Relaxation rate of a birth–death process with pairwise autocatalysis

A count n = 0, 1, 2, … rises by one at rate b(n) = 8 + 0.25n(n − 1) (inflow + pairwise autocatalysis) and falls by one at rate d(n) = 0.05n(n − 1)(n − 2) + 2 min(n, 6) (three-body loss + service). Bound the generator's gap Δ, with no cut-off on n.

Bounds are rounded outwards (lower ones down, upper ones up), and the constant B in Hardy's inequality is rounded up. Percentages come from the printed bounds.

For any observable f, the differences f(n+1) − f(n) decay under a tridiagonal matrix whose row n is −d(n), a(n) = b(n) + d(n+1), −b(n+1). Constants drop out, so its lowest level is Δ. A positive trial vector with successive ratios v(n) gives Chen's Barta-type bound Δ ≥ inf κ(n), κ = a(n) − d(n)/v(n−1) − b(n+1)v(n).
With v = 1, κ = 0.15n² − 0.65n for n ≥ 6, and runs 2, 1.5, 1.3, 1.4, 1.8, 2.5, …. Its least value is at n = 2, so Δ ≥ 13/10.

From π(n+1)/π(n) = b(n)/d(n+1), the equilibrium π runs 0.016, 0.064, 0.13, 0.17, 0.18, 0.15, 0.11, 0.075, 0.048, 0.029, 0.015, 0.0077, 0.0035, …, with median 4. Hardy's inequality gives Δ ≥ 1/(4B), where B is the largest product of a tail's probability and the resistance Σ1/(πb) between it and the median. From the unrounded π, the largest on each side are 0.2081 × 1.528 for n ≤ 2 and 0.2898 × 1.019 for n ≥ 6. So Δ ≥ 1/(4 × 0.318) ≥ 0.786.

To force κ ≥ x, take p(n) = b(n+1)v(n) from the pivots p(n) = a(n) − x − b(n)d(n)/p(n−1):
n | b | d | a | p at x = 2.17, rounded down | at 2.19, up
0 | 8 | 0 | 10 | 7.83 | 7.81
1 | 8 | 2 | 12 | 7.786 | 7.762
2 | 8.5 | 4 | 14.8 | 8.263 | 8.23
3 | 9.5 | 6.3 | 18.7 | 9.286 | 9.238
4 | 11 | 9.2 | 24 | 10.93 | 10.86
5 | 13 | 13 | 31 | 13.36 | 13.25
6 | 15.5 | 18 | 38 | 14.94 | 14.76
7 | 18.5 | 22.5 | 47.3 | 17.26 | 16.91
8 | 22 | 28.8 | 59.2 | 20.32 | 19.55
9 | 26 | 37.2 | 74 | 24.23 | 22.34
10 | 30.5 | 48 | 92 | 29.4 | 24.28
11 | 35.5 | 61.5 | 113.5 | 37.06 | 21.4
12 | 41 | 78 | 138.8 | 50.33 | −12.82
13 | 47 | 97.8 | 168.2 | – | –
As p(12) ≥ b(13), continue with v = 1. Then κ(13 + j) − 2.17 ≥ 0.15j² + 3.25j + 14.73 ≥ 0, so Δ ≥ 2.17. The pivot −12.82 shows that a finite block has a level at or below 2.19, so Δ ≤ 2.19.

The same two tests, with x optimized:
pivots kept | tail v | Δ ≥ | Δ ≤ | width over the best upper bound | seconds
3 | 1 | 1.39 | 5.17 | 174% | 0.04
5 | 1 | 1.49 | 3.45 | 90% | 0.04
8 | 1 | 1.84 | 2.51 | 31% | 0.04
11 | 1 | 2.145 | 2.224 | 3.6% | 0.04
14 | 1 | 2.1772 | 2.1816 | 0.20% | 0.04
16 | 1 | 2.17849 | 2.17893 | 0.020% | 0.05
19 | 1 | 2.17860 | 2.17862 | <0.001% | 0.04

So 2.17860 ≤ Δ ≤ 2.17862, a width of under 0.001% of the upper bound. Hardy reaches 36% of that bound, and v = 1 reaches 60%. The test function n has ⟨b⟩/Var n ≈ 13.2/5.44, about 1.11 times that bound (uncertified).